Contact wells on a line

(a) A particle on the line has H = −d²/dx² − Σgᵢδ(x − xᵢ) (ħ²/2m = 1), with g = (−2, 1, 3) at the points 0, 1, 2. Enclose the lowest energy E₀.
(b) As in (a), with g = (−2, 3, 3).

Bounds are rounded outwards (lower ones down, upper ones up). Gaps and percentages come from the rounded numbers as printed.

(a) At fixed values v on the wells, the least ∫(ψ′² + κ²ψ²) is κv·Mv. A stretch of length L adds coth κL to M's diagonal at both ends and −1/sinh κL between them, and a half-line adds 1. So E₀ ≥ −κ² exactly when κM − diag g ≥ 0, and as no off-diagonal entry is positive it is enough that κ(Mv)ᵢ ≥ gᵢvᵢ for one positive v. Rational e^κ makes M rational.

κ = ln 6 gives (coth, 1/sinh) = (37/35, 12/35) for L = 1. With v = (1, 1, 1),
  (12/7) ln 6 ≥ −2, as (Mv)₁ = 72/35 − 12/35 = 12/7
  (10/7) ln 6 ≥ 1, as (Mv)₂ = −12/35 + 74/35 − 12/35 = 10/7
  (12/7) ln 6 ≥ 3, as (Mv)₃ = −12/35 + 72/35 = 12/7
so E₀ ≥ −ln²6 > −3.22.

κ = ln 5 gives (coth, 1/sinh) = (13/12, 5/12) for L = 1. With v = (1, 1, 2),
  (5/3) ln 5 ≥ −2, as (Mv)₁ = 25/12 − 5/12 = 5/3
  (11/12) ln 5 ≥ 1, as (Mv)₂ = −5/12 + 13/6 − 5/6 = 11/12
  (15/4) ln 5 ≥ 6, as (Mv)₃ = −5/12 + 25/6 = 15/4
so E₀ ≥ −ln²5 > −2.60.

κ = ln(9/2) gives (coth, 1/sinh) = (85/77, 36/77) for L = 1. Then v = (0, 1, 3) has Mv = (−36/77, 62/77, 450/77), and κv·Mv = (62/77 + 1350/77) ln(9/2) < 1 + 27 = Σgv². So E₀ ≤ −ln²(9/2) < −2.26.

So −2.60 ≤ E₀ ≤ −2.26, a gap of 14% of |E₀|. Numerically (uncertified) E₀ ≈ −2.345. On the same scale the lower bounds −3.22 and −2.60 miss it by 37% and 11%, and the upper by 3.6%.

(b) κ = ln 8 gives (coth, 1/sinh) = (65/63, 16/63) for L = 1. With v = (1, 1, 1),
  (16/9) ln 8 ≥ −2, as (Mv)₁ = 128/63 − 16/63 = 16/9
  (14/9) ln 8 ≥ 3, as (Mv)₂ = −16/63 + 130/63 − 16/63 = 14/9
  (16/9) ln 8 ≥ 3, as (Mv)₃ = −16/63 + 128/63 = 16/9
so E₀ ≥ −ln²8 > −4.33.

κ = ln 6 gives (coth, 1/sinh) = (37/35, 12/35) for L = 1. With v = (1, 4, 4),
  (24/35) ln 6 ≥ −2, as (Mv)₁ = 72/35 − 48/35 = 24/35
  (236/35) ln 6 ≥ 12, as (Mv)₂ = −12/35 + 296/35 − 48/35 = 236/35
  (48/7) ln 6 ≥ 12, as (Mv)₃ = −48/35 + 288/35 = 48/7
so E₀ ≥ −ln²6 > −3.22.

κ = ln(11/2) gives (coth, 1/sinh) = (125/117, 44/117) for L = 1. Then v = (0, 1, 1) has Mv = (−44/117, 206/117, 22/13), and κv·Mv = (206/117 + 22/13) ln(11/2) < 3 + 3 = Σgv². So E₀ ≤ −ln²(11/2) < −2.90.

So −3.22 ≤ E₀ ≤ −2.90, a gap of 10% of |E₀|. Numerically (uncertified) E₀ ≈ −3.061. On the same scale the lower bounds −4.33 and −3.22 miss it by 41% and 5.2%, and the upper by 5.3%.